The best order of 5 unequal ions in a linear harmonic trap

5 classical particles move on the x axis: 1 of kind A (charge q = 1, trap energy 2x²), 1 of kind B (charge q = 2, trap energy 2x²), 1 of kind C (charge q = 3, trap energy 0.5x²) and 2 of kind D (charge q = 3, trap energy x²). A pair at distance r adds qq′/r. Find the order in the ground state, and enclose its energy E₀.

Bounds, including the cost of other orders, are rounded outwards (lower ones down, upper ones up), and the closest rival's energy down and its slack up. Percentages come from the printed bounds.

Clusters first. Write each trap energy as kx²/2. The k total 13, so Lagrange's identity bounds the trap energy below by Σ_pairs kk′r²/26, and each pair can be minimized alone.
pair | number | energy | best r | minimum
AB | 1 | (8/13)r² + 2/r | 1.176 | 2.5517
AC | 1 | (2/13)r² + 3/r | 2.136 | 2.1064
AD | 2 | (4/13)r² + 3/r | 1.696 | 2.6539
BC | 1 | (2/13)r² + 6/r | 2.692 | 3.3437
BD | 2 | (4/13)r² + 6/r | 2.136 | 4.2128
CD | 2 | (1/13)r² + 9/r | 3.882 | 3.4776
DD | 1 | (2/13)r² + 9/r | 3.081 | 4.3815
So E₀ ≥ 33.07. The sum of a triple's three such pair energies has the minimum (certified as below) BAC 8.081 (×1), BAD 9.622 (×2), CAD 8.238 (×2), DAD 9.712 (×1), CBD 11.149 (×2), DBD 13.127 (×1), CDD 12.212 (×1). Each pair lies in 3 triples, and dividing the total by 3 gives E₀ ≥ 33.71. The 5 clusters of 4, divided by 3, give 35.56.

In a fixed order each pair energy is convex in x′ − x, so it lies above its tangent at trial positions, a constant force qq′/r². The particles then decouple. With G the net force on one from the others, minimizing kx²/2 − Gx gives E ≥ E_trial − Σ (kx − G)²/(2k) for that whole order. Take CDABD at −3.3, −1.3, −0.2, 0.6, 2.1. For each later particle, a row gives the distance, the pair energy and the force on that particle.
C₁ | 2, 4.5, 2.25 | 3.1, 0.9677, 0.312 | 3.9, 1.5385, 0.394 | 5.4, 1.6667, 0.309
D₂ | 1.1, 2.7273, 2.479 | 1.9, 3.1579, 1.662 | 3.4, 2.6471, 0.779
A₃ | 0.8, 2.5, 3.125 | 2.3, 1.3043, 0.567
B₄ | 1.5, 4, 2.667
particle | G | kx | slack
C₁ | −3.265 | −3.3 | 0.00061
D₂ | −2.67 | −2.6 | 0.0012
A₃ | −0.901 | −0.8 | 0.0013
B₄ | 2.514 | 2.4 | 0.0016
D₅ | 4.322 | 4.2 | 0.0037
The rows' pair energies sum to 8.6729 + 8.5323 + 3.8043 + 4, and the trap adds 12.3450. The minimum for CDABD is therefore in [37.3460, 37.3545].

trial for CDABD | lower | upper | gap/E₀
equal spacing 1.4 from −3.2, matched to the equilibrium | 26 | 41 | 40%
equilibrium rounded to 0.1 | 37.3460 | 37.3545 | 0.023%
equilibrium rounded to 0.01 | 37.35182 | 37.35215 | 0.00088%
equilibrium rounded to 0.001 | 37.352046 | 37.352057 | 2.9×10⁻⁵%
Measured from the final upper bound, the cluster bounds leave 11%, 9.8% and 4.8%.

The closest rival, CDBAD, taken at −3.4, −1.4, −0.1, 0.7, 2, has the unbalanced forces 0.112, 0.041, 0.016, −0.591, 0.223, so it can't go below its energy less its slack, 37.812 − 0.063 = 37.749. Certifying all 30 orders (up to reflection) at their equilibria, in interval arithmetic, took 0.05 s. The table has the lowest 14 and the highest two.
rank | order | spacings | E, at least
1 | CDABD | 1.99, 1.10, 0.81, 1.51 | 37.352054
2 | CDBAD | 1.97, 1.28, 0.77, 1.36 | 37.796
3 | CBADD | 1.97, 0.84, 0.99, 1.57 | 38.37
4 | CABDD | 1.83, 0.75, 1.18, 1.55 | 39.33
5 | CBDAD | 1.95, 1.10, 0.85, 1.36 | 40.00
6 | CADBD | 1.83, 0.82, 1.10, 1.49 | 40.36
7 | DBACD | 1.51, 0.80, 1.06, 1.50 | 40.93
8 | DABCD | 1.36, 0.76, 1.25, 1.48 | 41.49
9 | BDADC | 1.07, 0.91, 1.11, 1.97 | 41.88
10 | BADDC | 0.86, 0.86, 1.39, 1.93 | 42.47
11 | ADBDC | 0.75, 1.11, 1.28, 1.95 | 43.45
12 | DACBD | 1.35, 0.81, 1.06, 1.48 | 43.65
13 | ABDDC | 0.70, 1.06, 1.38, 1.92 | 44.28
14 | BDDAC | 1.03, 1.24, 0.79, 1.83 | 45.52
29 | ADDCB | 0.69, 1.18, 1.22, 0.95 | 55.59
30 | ADCDB | 0.68, 1.16, 1.18, 0.98 | 56.24
The first equilibrium's energy is at most 37.352055. So 37.352054 ≤ E₀ ≤ 37.352055, and the ground state is CDABD. Any inequivalent order costs at least 0.44 more, about 1.2% of E₀.